Certified correlations of the spin-½ Heisenberg bond-alternating chain with a staggered field along x

Each cell n ∈ ℤ has spins aₙ and bₙ of length ½ (ħ = 1), and

H = Σₙ [aₙ·bₙ + 0.5 bₙ·aₙ₊₁ + 0.25 aˣₙ − 0.25 bˣₙ].

Bound the mean of O = aₙ·bₙ, averaged over n, in every ground state, and then other correlations.

Bounds, including those on probabilities, are rounded outwards (lower ones down, upper ones up). Widths and probabilities come from the printed bounds.

The spectrum of O runs from −0.75 to 0.25. A matrix-product state of bond dimension χ = 16 has energy at most U = −0.87068 per cell. A ground state of H is a trial state for H + tΣₙO, so if that operator's energy is at least L(t), then t⟨O⟩ ≥ L(t) − U.

For t = 0.25, that operator is the sum of the translates of

K = 0.15 a₁·b₁ + 1.1 a₂·b₂ + 0.3 b₁·a₂ + 0.2 b₂·a₃ − 0.05 aˣ₁ + 0.35 aˣ₂ − 0.05 aˣ₃ − 0.05 bˣ₁ − 0.2 bˣ₂.

The lowest of the 32 levels of K is −1.0328. So ⟨O⟩ ≥ (−1.033 + 0.87068)/0.25 ≥ −0.650.

For t = −0.25, take

K = 0.13 a₁·b₁ + 0.62 a₂·b₂ + 0.33 b₁·a₂ + 0.17 b₂·a₃ − 0.06 aˣ₁ + 0.38 aˣ₂ − 0.07 aˣ₃ − 0.09 bˣ₁ − 0.16 bˣ₂.

The lowest of the 32 levels of K is −0.7301. So ⟨O⟩ ≤ (−0.731 + 0.87068)/(−0.25) ≤ −0.558.

Averaged over translations, any state's density matrix on the consecutive sites a₁, b₁, a₂, b₂, a₃, b₃, a₄ (written a₁…a₄) has equal marginals on its first and last five spins. Minimizing the energy over all such matrices, at round values of t picked with hindsight from the optimization below, gives:

t | L(t) | ⟨O⟩
−0.1 | −0.8114 | ≤ −0.592
−0.05 | −0.8408 | ≤ −0.597
−0.02 | −0.85876 | ≤ −0.596
0.02 | −0.88315 | ≥ −0.624
0.05 | −0.9018 | ≥ −0.623
0.1 | −0.9331 | ≥ −0.625

With t optimized for each side (in places only coarsely), and shown rounded, the interval closes as follows. Each row rests on separate certificates, which are not printed. Widths are fractions of the operator's spectral range.

best cluster tried of each length, by L(0) | L(0) | best t found (lower, upper) | ⟨O⟩ | width | time
a₁b₁a₂ | −0.905 | 0.69, −0.74 | −0.693 to −0.436 | 26% | 0.03 s
a₁…b₂ | −0.887 | 0.52, −0.312 | −0.687 to −0.516 | 17% | 0.04 s
a₁…a₃ | −0.8724 | 0.125, −0.107 | −0.638 to −0.579 | 5.9% | 0.06 s
a₁…b₃ | −0.8724 | 0.125, −0.107 | −0.638 to −0.579 | 5.9% | 0.1 s
a₁…a₄ | −0.87090 | 0.050, −0.040 | −0.621 to −0.598 | 2.3% | 3 s

Without any U, a₁…a₄ allows −0.75 to 0.25; with U = −0.62499 (χ = 1), −0.75 to −0.146; with U = −0.8671 (χ = 2), −0.652 to −0.562.

The same method bounds other means. The last two columns, from the density matrix that gives L(0) and from the trial state, are uncertified.

operator | spectral range | proved on a₁…a₄ | width | at L(0) | trial state
aₙ·bₙ | 1 | −0.621 to −0.598 | 2.3% | −0.610 | −0.610
bₙ·aₙ₊₁ | 1 | −0.224 to −0.197 | 2.7% | −0.210 | −0.209
aˣₙ | 1 | −0.324 to −0.300 | 2.4% | −0.312 | −0.313
bˣₙ | 1 | 0.300 to 0.324 | 2.4% | 0.312 | 0.313
aˣₙbˣₙ | 0.5 | −0.2403 to −0.2355 | 0.96% | −0.2380 | −0.2383
aᶻₙbᶻₙ | 0.5 | −0.1908 to −0.1808 | 2.0% | −0.1859 | −0.1858
aʸₙbʸₙ | 0.5 | −0.1908 to −0.1808 | 2.0% | −0.1859 | −0.1858
bˣₙaˣₙ₊₁ | 0.5 | −0.124 to −0.109 | 3.0% | −0.116 | −0.116
bᶻₙaᶻₙ₊₁ | 0.5 | −0.053 to −0.041 | 2.4% | −0.047 | −0.046

These averages over n have consequences. The spins aₙ and bₙ are entangled for at least some n, as −0.598 < −0.25, the limit for separable states, and form a singlet with mean probability 84.8 to 87.1%.